Confining the equilibrium size of ¹Σg⁺ in two electrons on three charges 5/4 (line)

Two electrons move in the continuum around fixed point charges: X(1), X(2) and X(3) lie on a line in that order, with spacing R. In atomic units Ĥ = h₁ + h₂ + 1/r₁₂ + C/R, with h = −∇²/2 − (5/4)/r_X(1) − (5/4)/r_X(2) − (5/4)/r_X(3). Here C/R is the centres' exact repulsion, so C is 2·(25/16)/1 + (25/16)/2 = 3.90625. The point group is D∞h, of whose rotations about the z axis only multiples of 45° are used to sort the states. E(R) is the lowest level in ¹Σg⁺ (totally symmetric). Where is its minimum, with the shape held fixed?

Bounds are rounded outwards (lower ones down, upper ones up), C is rounded down in the bound for small R, and each chord's constant term comes from its rounded slope. Gaps and percentages come from the printed numbers, and the gaps are rounded up.

At each size, h is replaced by certified lower bounds on its levels, and 1/r₁₂ by the smaller (Q r₁₂ Q)⁻¹ on a set Q of orbital pairs. That is Bazley's lower bound on E, and it also gives a ρ below the next level. A normalized ψ of K correlated Gaussians gives the upper bound λ, with residual r = (Ĥ − λ)ψ. For a shift c that makes Ĥ + c positive, (Ĥ − E)(Ĥ − ρ)/(Ĥ + c) ≥ 0. This weighted form of Temple's inequality puts E within the gap μ(ρ + c)/(ρ − λ) of λ, for a certified μ ≥ ⟨r|(Ĥ + c)⁻¹|r⟩, rounded up far enough to cover the rounding of λ. An uncertified scan with a small basis locates the well and guides the choice of sizes. At R = 1.69, where ρ = −0.855 and c = 4.589:

K | λ | weighted gap
8 | −1.603 | 0.0258·3.734/0.748 ≤ 0.129
16 | −1.6132 | 0.00537·3.734/0.7582 ≤ 0.0265
32 | −1.61519 | 0.000754·3.734/0.76019 ≤ 0.00371
64 | −1.615467 | 7.20×10⁻⁵·3.734/0.760467 ≤ 0.000354
128 | −1.6154907 | 5.28×10⁻⁶·3.734/0.7604907 ≤ 0.0000260
256 | −1.61549228 | 6.73×10⁻⁷·3.734/0.76049228 ≤ 0.00000331

The well's lowest upper bound is U = −1.61549228, at R = 1.69. Other sizes, each with its own c, can do with fewer Gaussians where they lie well above that:

R | Bazley | ρ | K | λ | weighted gap | best lower bound L | seconds
0.5 | 0.3534 | 2.635 | 8 | 0.4251 | 0.0180·8.423/2.2099 ≤ 0.0687 | 0.3564 | 4.4
1.1 | −1.5056 | −0.090 | 16 | −1.4698 | 0.00398·5.359/1.3798 ≤ 0.0155 | −1.4853 | 4.7
1.48 | −1.6284 | −0.655 | 64 | −1.604256 | 6.82×10⁻⁵·4.006/0.949256 ≤ 0.000288 | −1.604544 | 7.6
1.625 | −1.6356 | −0.801 | 128 | −1.6144753 | 5.69×10⁻⁶·3.896/0.8134753 ≤ 0.0000273 | −1.6145026 | 16
1.673 | −1.6357 | −0.842 | 256 | −1.61539708 | 7.48×10⁻⁷·3.724/0.77339708 ≤ 0.00000361 | −1.61540069 | 49
1.687 | −1.6359 | −0.853 | 256 | −1.61548365 | 7.22×10⁻⁷·3.732/0.76248365 ≤ 0.00000354 | −1.61548719 | 51
1.69 | −1.6354 | −0.855 | 256 | −1.61549228 | 6.73×10⁻⁷·3.734/0.76049228 ≤ 0.00000331 | −1.61549559 | 51
1.705 | −1.6353 | −0.867 | 256 | −1.61548464 | 6.07×10⁻⁷·3.742/0.74848464 ≤ 0.00000304 | −1.61548768 | 48
1.719 | −1.6352 | −0.878 | 256 | −1.61540381 | 7.21×10⁻⁷·3.75/0.73740381 ≤ 0.00000367 | −1.61540748 | 52
1.77 | −1.6347 | −0.915 | 128 | −1.6145575 | 5.81×10⁻⁶·3.579/0.6995575 ≤ 0.0000298 | −1.6145873 | 19
1.93 | −1.6254 | −1.011 | 64 | −1.607510 | 8.05×10⁻⁵·3.466/0.596510 ≤ 0.000468 | −1.607978 | 8.2
2.4 | −1.5850 | −1.188 | 64 | −1.569358 | 9.57×10⁻⁵·3.285/0.381358 ≤ 0.000825 | −1.570183 | 9.7
3.7 | −1.4923 | −1.355 | 16 | −1.481 | 0.00836·3.49/0.126 ≤ 0.232 | −1.4923 | 5.2
4.5 | −1.4844 | −1.418 | 16 | −1.467 | 0.00635·3.414/0.049 ≤ 0.443 | −1.4844 | 5.8
4.8 | −1.4717 | −1.420 | 128 | −1.469846 | 5.53×10⁻⁶·3.467/0.049846 ≤ 0.000385 | −1.470231 | 17
5.1 | −1.4716 | −1.431 | 16 | −1.4675 | 0.00561·3.504/0.0365 ≤ 0.5386 | −1.4716 | 5.9
6 | −1.4880 | −1.468 | 16 | −1.475 | 0.00399·3.581/0.007 ≤ 2.042 | −1.4880 | 6.5
7.2 | −1.5007 | −1.486 | 32 | −1.489 | 0.000198·3.672/0.003 ≤ 0.243 | −1.5007 | 6.5
9.5 | −1.5076 | −1.495 | 8 | −1.493 | no bound | −1.5076 | 5.5

Scaling lengths by R turns R²Ĥ into a kinetic energy plus R times a fixed potential, so R²E is concave and lies above its chords. Between sizes a and b, R²(E − U) is therefore at least its own chord less |U|(R − a)(b − R). Give each size with L > U the reach w = R√((L − U)/|U|), rounded down. By Cauchy–Schwarz, E stays above U between two sizes whose reaches add up to more than the step between them:

R | L − U | w | w + next w, against the step
0.5 | 1.97189228 | 0.552 | 0.864 > 0.6
1.1 | 0.13019228 | 0.312 | 0.433 > 0.38
1.48 | 0.01094828 | 0.121 | 0.1612 > 0.145
1.625 | 0.00098968 | 0.0402 | 0.0527 > 0.048
1.673 | 0.00009159 | 0.0125 | 0.01549 > 0.014
1.687 | 0.00000509 | 0.00299 | —
1.69 | −0.00000331 | no reach | —
1.705 | 0.00000460 | 0.00287 | 0.01527 > 0.014
1.719 | 0.00008480 | 0.0124 | 0.0542 > 0.051
1.77 | 0.00090498 | 0.0418 | 0.1728 > 0.16
1.93 | 0.00751428 | 0.131 | 0.532 > 0.47
2.4 | 0.04530928 | 0.401 | 1.421 > 1.3
3.7 | 0.12319228 | 1.02 | 2.3 > 0.8
4.5 | 0.13109228 | 1.28 | 2.71 > 0.3
4.8 | 0.14526128 | 1.43 | 2.95 > 0.3
5.1 | 0.14389228 | 1.52 | 3.2 > 0.9
6 | 0.12749228 | 1.68 | 3.59 > 1.2
7.2 | 0.11479228 | 1.91 | 4.36 > 2.3
9.5 | 0.10789228 | 2.45 | —

For small R, uniting the centres and dropping the electrons' repulsion (1s², charge 15/4) gives E ≥ −14.0625 + 3.9062/R, which is at least −1.05 up to R = 0.3. Its reach there is 0.177, and 0.729 > 0.2 joins it to R = 0.5. Over R ≤ 9.5, then, E is lowest between R = 1.687 and 1.705 (±0.53%), which proves a local minimum. The chords there, rounded down to R²E ≥ 4.61929353 − 5.46349733R and 4.65237905 − 5.48307456R, keep E above −1.6154956 and −1.6155233, so that minimum is in [−1.6155233, −1.61549228]. E is at least −1.470231 at R = 4.8 and down to −1.493 or less at 9.5, so a barrier separates the well from the latter size. Scaling a trial function of kinetic energy T from its own size a gives E(R) ≤ T(a/R)² + (λ − T)(a/R). That is weakest between R = 2.4 and 3.7, where T = 1.3541 and 1.3612, and keeps E below −1.452 all the way. So the barrier is between 0.14526128 and 0.1635233 high. The minimum is between 0.05299228 and 0.0530233 below separated centres with one 1s electron on a charge 5/4 and one 1s electron on another charge 5/4 (−25/32 − 25/32 = −1.5625), a depth known to ±0.029%. Other ways of breaking up, or of changing shape, may lie lower. Bazley's bounds alone first exceed U at R = 1.1 and 2.4, going outwards.